Proving the ground-state spin of a ligand-bridged chain of ions of spin 1, 1/2 and 1 as the crystal field varies

The cluster has seven orbitals and nine electrons, with model parameters in eV:
- ions A and C: orbitals d₁ and d₂ at ε = −1.8; U = 4, J = 0.6
- ligands L and M: orbital p at ε = −3; U = 3
- ion B: orbital d₁ at ε = 1; U = 4
Each atom has Σ εᵢnᵢ + U Σ nᵢ↑nᵢ↓, plus Kanamori's (U − 5J/2)nᵢnⱼ − 2J Sᵢ·Sⱼ + J(c†ᵢ↑c†ᵢ↓cⱼ↓cⱼ↑ + h.c.) for each pair of its orbitals. The hopping −t Σσ (c†ᵢσ cⱼσ + h.c.) has t = 1 for A(d₁)–L(p), B(d₁)–L(p), B(d₁)–M(p) and C(d₁)–M(p).

Let H(λ) be this Hamiltonian with λ eV added to the levels of A(d₂) and C(d₂). E(S) is the finite model's lowest energy with nine electrons and total spin S. Which spin is lowest at each point of 1 ≤ λ ≤ 3?

Lower bounds are rounded down, intervals where the spin is proved are rounded inwards, and those that contain a crossing outwards. Percentages come from the printed intervals.

Values on a grid prove nothing in between, but each E is a minimum of functions linear in λ, and so is concave. It therefore lies above the chord through any two lower bounds, between their points, and below the straight line ⟨H(λ)⟩ of any one trial state, whose slope is that state's occupation of the raised orbitals. The lower bounds below come from verified Cholesky factorizations (the numbers of multiplets are 490 for S = 1/2 and 224 for S = 3/2; 0.4 s in all), and the lines from the lowest state at each point, rounded upwards.

λ | E(1/2) ≥ | line above E(1/2) | E(3/2) ≥ | line above E(3/2) | other spins ≥
1 | −6.5861 | −8.586 + 2.0001λ | −6.5990 | −8.5989 + 2.0001λ | −6.5340
1.5 | −5.5861 | −8.586 + 2.0001λ | −5.5990 | −8.5989 + 2.0001λ | −5.5340
1.8 | −4.9861 | −8.586 + 2.0001λ | −4.9990 | −8.5989 + 2.0001λ | −4.9340
1.89 | −4.8124 | −6.8077 + 1.0558λ | −4.8190 | −8.5989 + 2.0001λ | −4.7540
1.9 | −4.8019 | −6.8065 + 1.0552λ | −4.7990 | −8.5989 + 2.0001λ | −4.7340
3 | −4.7162 | −4.8431 + 0.0424λ | −3.6255 | −6.6888 + 1.0212λ | −2.5340

The lines above E(1/2) from λ = 1.9 and 3 meet at λ ≈ 1.9386, at a height of −4.7609. The nearest rival chord, under E(3/2), is at −4.7578 there and clears both ends too, so S = 1/2 on that whole interval. Between λ = 1.89 and 1.9, the chord under E(1/2) minus the line −8.5989 + 2.0001λ above E(3/2) goes from 0.006311 to −0.00319, which gives S = 3/2 from 1.89 up to 1.8966. Between λ = 3 and 1.9, the chord under E(3/2) minus the line −4.8431 + 0.0424λ above E(1/2) goes from 1.0904 to −0.03646, which gives S = 1/2 from 3 down to 1.936. The points were chosen one at a time, each near the middle of a long stretch that was still open. Using every interval's chords and the lines from its two ends, they decide this much:

point added | proved | share of the range left open
1 and 3 | S = 3/2 on (1, 1.01); S = 1/2 on (2.25, 3) | 62%
1.5 | S = 3/2 on (1, 1.5); S = 1/2 on (2.15, 3) | 33%
1.8 | S = 3/2 on (1, 1.8); S = 1/2 on (2.02, 3) | 11%
1.9 | S = 3/2 on (1, 1.879); S = 1/2 on (1.898, 3) | 0.95%
1.89 | S = 3/2 on (1, 1.8966); S = 1/2 on (1.8972, 3) | 0.030%

The quartet and the doublet cross somewhere in 1.8966 ≤ λ ≤ 1.8972. At λ = 1.9 their lines' slopes are 2.0001 and 1.0552, so raising λ favours the doublet.